The ⁷L terms of g⁸ with Coulomb repulsion in a trap: a test of Hund's first rule by pair counting

Eight electrons occupy the 18 states of one l = 4 shell, without spin–orbit coupling. With n_λ the number of pairs of orbital angular momentum λ,
H = 100 n₀ + 37 n₁ + 25 n₂ − 2 n₃ − 5 n₄ − 21 n₅ − 14 n₆ − 21 n₇ + 26 n₈,
scaled and rounded from Coulomb repulsion between nodeless oscillator orbitals, less its monopole part. Bound E, the lowest of the two ⁷L terms, and compare it with the term that Hund's rules pick.

Bounds are rounded outwards (lower ones down, upper ones up), the certificate's collected terms down, and the distance to Hund's term up. Gaps and percentages come from the printed numbers.

Hund's term ⁹G occurs once and contains the determinant with m = 4, 3, 2, 1, 0, −1, −2, −3 up. That has n₁ = 7/3, n₃ = 49/9, n₅ = 77/9 and n₇ = 35/3, so E(⁹G) ≈ −349.22.

Minimizing ⟨H⟩ over mean n_λ ≥ 0, under conditions that every state obeys, bounds E from below. Of the 28 pairs, spin 3 makes Y = n₁ + n₃ + n₅ + n₇ = S(S + 1)/2 + 3·8·6/8 = 24 triplets. L = 8 fixes X = 2 n₁ + 6 n₂ + 12 n₃ + 20 n₄ + 30 n₅ + 42 n₆ + 56 n₇ + 72 n₈ at 72 + 8·6·20 = 1032. So E ≥ −560.0, at n₅ = 240/13, n₆ = 4 and n₇ = 72/13. The squares of the charge and spin multipoles of rank k ≤ 8 can't be negative: G_k = 8 + 2 Σ R_k n_λ ≥ 0 and G′_k = 24 + 2 (Σ_(λ odd) − 3 Σ_(λ even)) R_k n_λ ≥ 0, with the 6j symbol R_k = 9(−1)^λ{4 4 λ; 4 4 k}. With v particles unpaired (the seniority), the quasi-spin Casimir gives n₀ = (8 − v)(12 − v)/36. Only v = 8 occurs here, so n₀ = 0.

Each step imposes the violated condition that raises the bound most. Only the closest runners-up are named, and bounds come from the unrounded minima.
1. G₂ = 8 + (1540 n₀ + 1309 n₁ + 883 n₂ + 334 n₃ − 230 n₄ − 665 n₅ − 791 n₆ − 392 n₇ + 784 n₈)/770 is −14.9 there. Imposing G₂ ≥ 0 gives E ≥ −391.6, at n₃ ≈ 6.97, n₄ = 4, n₅ ≈ 3.28 and n₇ ≈ 13.75. In its place, G₆ (which was −6.5) would give −492.4 and G₅ (which was −1.6) would give −538.7.
2. G₄ = 8 + (2002 n₀ + 1001 n₁ − 299 n₂ − 949 n₃ − 467 n₄ + 581 n₅ + 721 n₆ − 784 n₇ + 196 n₈)/1001 is −9.34 there. Imposing G₄ ≥ 0 gives E ≥ −345.5, at n₁ ≈ 0.305, n₂ = 4, n₃ ≈ 2.15, n₅ ≈ 8.65 and n₇ ≈ 12.89.
3. G₆ = 8 + (2860 n₀ − 143 n₁ − 1469 n₂ + 442 n₃ + 1030 n₄ − 1205 n₅ + 601 n₆ − 152 n₇ + 16 n₈)/1430 is −4.1 there. Imposing G₆ ≥ 0 gives E ≥ −343.6, at n₂ ≈ 1.90, n₃ ≈ 5.20, n₅ ≈ 8.27, n₆ ≈ 1.01, n₇ ≈ 10.52 and n₈ ≈ 1.08. In its place, G′₂ (which was −2.3) would give −345.1.
Now all 16 hold. For a certificate, subtract the conditions with rounded multipliers, collect terms, and give all 28 pairs the lowest coefficient:
H ≥ H − 21.11 G₂ − 5.857 G₄ − 0.5471 G₆ + 8.899 (Y − 24) − 0.003788 (X − 1032)
≥ −429.780 + 44.971 n₀ + 4.202 n₁ + 3.080 n₂ + 3.080 n₃ + 3.568 n₄ + 3.078 n₅ + 3.078 n₆ + 3.079 n₇ + 3.080 n₈
≥ −429.780 + 28·3.078 ≥ −343.6.

The best ⁷L vector in 6 determinants, with n_λ ≈ 0, 1.79, 0.24, 4.42, 1.06, 8.09, 0.91, 9.70, 1.79, gives E ≤ −281.9. Its excess of 61.7 over −343.6 comes from the certificate's terms (multiplier times value in the unrounded state), led by 21.11·1.88 for G₂ (64%), 5.857·3.13 for G₄ (30%), 1.124·1.79 for n₁ (3%) and 0.5471·2.26 for G₆ (2%). The linear program (3 ms) leaves a gap of 92% of 67.4, that vector's distance to ⁹G. For O cubic in the fermion operators, O†O + OO† ≥ 0 has no three-body part. These T1 and T2 conditions (0.1 s) raise the bound to −324.7 (gap 64%).
So 24.5 ≤ E − E(⁹G) ≤ 67.4, with the lower bound from the run with T1 and T2, whose own certificate isn't printed. The ⁷L terms obey Hund's first rule, as is proved from step 2 on.

Lower and upper bounds on the lowest term of each of these types, measured from ⁹G:
term | how many | linear program | + T1, T2 | at most
⁷F | 4 | 5.4 | 24.4 | 40.5
⁷G | 3 | 5.4 | 23.3 | 59.6
⁷H | 4 | 5.4 | 23.1 | 48.6
⁷I | 3 | 5.5 | 23.5 | 55.6
⁷K | 3 | 5.5 | 23.9 | 65.1
⁷L | 2 | 5.6 | 24.5 | 67.4
⁷M | 2 | 5.7 | 25.0 | 65.0
⁷N | 1 | 5.7 | 25.9 | 78.4
⁷O | 1 | 5.8 | 27.3 | 49.1